The monomer–dimer gas on the quartz net with two types of bond

The infinite quartz net has sites A, B and C in each cell (r₁,r₂,r₃). With a bare letter meaning cell 0, the bonds of type 1 are the translates of A–B, A–B(−1,0,0), A–C(−1,0,−1), A–C(0,−1,−1) and B–C; those of type 2 are the translates of B–C(0,−1,0). Dimers cover bonds, no two sharing a site, with activity z on type 1 and 2z on type 2, where z = 1. Bound the pressure p = lim (ln Z)/N per site.

Bounds are rounded outwards (lower ones down, upper ones up). Gaps and percentages come from the printed numbers.

By Heilmann–Lieb the matching polynomial's roots are real, with squares x ≤ 4×4 = 16, as a path continues along bonds of total weight at most 4. So p is the mean of g(x) = ½ ln(1 + x), whose derivatives alternate in sign. By Godsil, ⟨xᵏ⟩ counts closed walks of length 2k on the tree of self-avoiding paths, each outward step weighted by its activity over z.

From A, the paths of 1, 2, … steps weigh 4, 16, 52, 176, 620, and the closed walks of 2, 4, … steps 4, 4² + 4×4 = 32, 4³ + 2×4×16 + 4×4² + 52 = 308, then 3228 and 35572.
From B or C, the paths of 1, 2, … steps weigh 5, 16, 56, 194, 658, and the closed walks of 2, 4, … steps 5, 5² + 2×3 + 4 + 2×3 = 41, 5³ + 2×5×16 + 2×3² + 4² + 2×3² + 56 = 393, then 4087 and 44721.
With three rings of 6 bonds per cell, of total weight 6, the mean first departs from that on the tree of all non-reversing paths at k = 6: 472990 − 12×6/3 = 472966.

For k = 0, 1, …, the moments mₖ = ⟨xᵏ⟩ begin 1, 14/3, 38, 1094/3, 11402/3, 125014/3, 472966, 16514918/3. The means of (16 − x)xᵏ begin 34/3, 110/3, 730/3, 2034, 57418/3, 581326/3.

A Gauss, Radau or Lobatto rule replaces the spectrum by a few weighted nodes with the same moments up to order K, fixing none, one or both ends of x's range as nodes. The others are the roots of a polynomial that is orthogonal under the weight which vanishes at those ends. The rule integrates a Hermite interpolant of g, whose remainder has one sign, so rules with a node at 0 give lower bounds and the others upper bounds.
K = 1: Lobatto gives (17/24) g(0) + (7/24) g(16), so p ≥ 0.413.
   Gauss gives g(14/3), so p ≤ 0.868.
K = 2: Radau gives (73/171) g(0) + (98/171) g(57/7), so p ≥ 0.634.
   Radau gives (578/651) g(55/17) + (73/651) g(16) ≈ 0.641 + 0.159, so p ≤ 0.800.
K = 3: Lobatto gives (53/146) g(0) + 0.5901 g(73/11) + (29/618) g(16) ≈ 0 + 0.600 + 0.066, so p ≥ 0.666.
   Gauss, from the roots of 73x² − 843x + 1160, gives 0.6325 g(1.597) + 0.3675 g(9.951) ≈ 0.302 + 0.440, so p ≤ 0.742.
K = 4: Radau, from the roots of 145x² − 2182x + 6437, gives 0.2741 g(0) + 0.47669 g(4.0285) + 0.2492 g(11.02) ≈ 0 + 0.3850 + 0.3098, so p ≥ 0.694.
   Radau, from the roots of 795x² − 7948x + 8645, gives 0.5642 g(1.242) + 0.4150 g(8.755) + 0.02076 g(16) ≈ 0.228 + 0.473 + 0.029, so p ≤ 0.730.
K = 5: Lobatto, from the roots of 8645x² − 116345x + 292546, gives 0.24636 g(0) + 0.44479 g(3.347) + 0.29947 g(10.111) + 0.0093775 g(16) ≈ 0 + 0.3268 + 0.3606 + 0.0133, so p ≥ 0.700.
   Gauss, from the roots of 5293x³ − 97897x² + 445682x − 289944, gives 0.4496 g(0.7779) + 0.37361 g(6.0200) + 0.176767 g(11.6977) ≈ 0.12936 + 0.36404 + 0.22462, so p ≤ 0.719.
K = 6: Radau, from the roots of 12081x³ − 264764x² + 1639028x − 2496067, gives 0.2014 g(0) + 0.36886 g(2.2675) + 0.29908 g(7.5012) + 0.130632 g(12.1470) ≈ 0 + 0.21837 + 0.32005 + 0.16827, so p ≥ 0.7066.
   Radau, from the roots of 432433x³ − 7318462x² + 29617214x − 16297719, gives 0.413368 g(0.65096) + 0.362139 g(5.25453) + 0.220248 g(11.0184) + 0.00424516 g(16) ≈ 0.10362 + 0.33196 + 0.27382 + 0.00601, so p ≤ 0.7155.

Gaps are relative to the last row's midpoint, p ≈ 0.711, and some odd K are skipped.
K | p ≥ | p ≤ | gap/p
6 | 0.7066 | 0.7155 | 1.3%
7 | 0.7080 | 0.7126 | 0.65%
8 | 0.7095 | 0.7119 | 0.34%
10 | 0.71029 | 0.71096 | 0.094%
12 | 0.71050 | 0.71070 | 0.028%
14 | 0.710567 | 0.710625 | 0.0082%
15 | 0.710575 | 0.710607 | 0.0045%
These rules and 15 exact moments took 2 s. The Mayer series begins 7/3 − 19/2 + 547/9 − 5701/12 ≈ −421.5, with growing terms. At K = 8, knowing only x ≤ 32 gives p ≤ 0.7123, and having no ceiling p ≤ 0.7126, which multiply the gap by 1.2 and 1.3.

The covered share of the sites is ρ = ⟨zx/(1 + zx)⟩. Its derivatives in x alternate too, and the rules without the top node are Padé approximants. These are the first few.
ρ ≤ 14z/(3 + 14z) ≤ 0.8236
ρ ≥ 98z/(21 + 171z) ≥ 0.5104
ρ ≤ (1022z + 3480z²)/(219 + 2529z + 3480z²) ≤ 0.7229
ρ ≥ (2030z + 14018z²)/(435 + 6546z + 19311z²) ≥ 0.6103
ρ ≤ (74102z + 767156z² + 869832z³)/(15879 + 293691z + 1337046z² + 869832z³) ≤ 0.6800
K = 15 gives 0.65556 ≤ ρ ≤ 0.65583. The Bethe approximation, which ignores rings, gives p ≈ 0.710531, and that lies 0.0062% of p below the lower bound.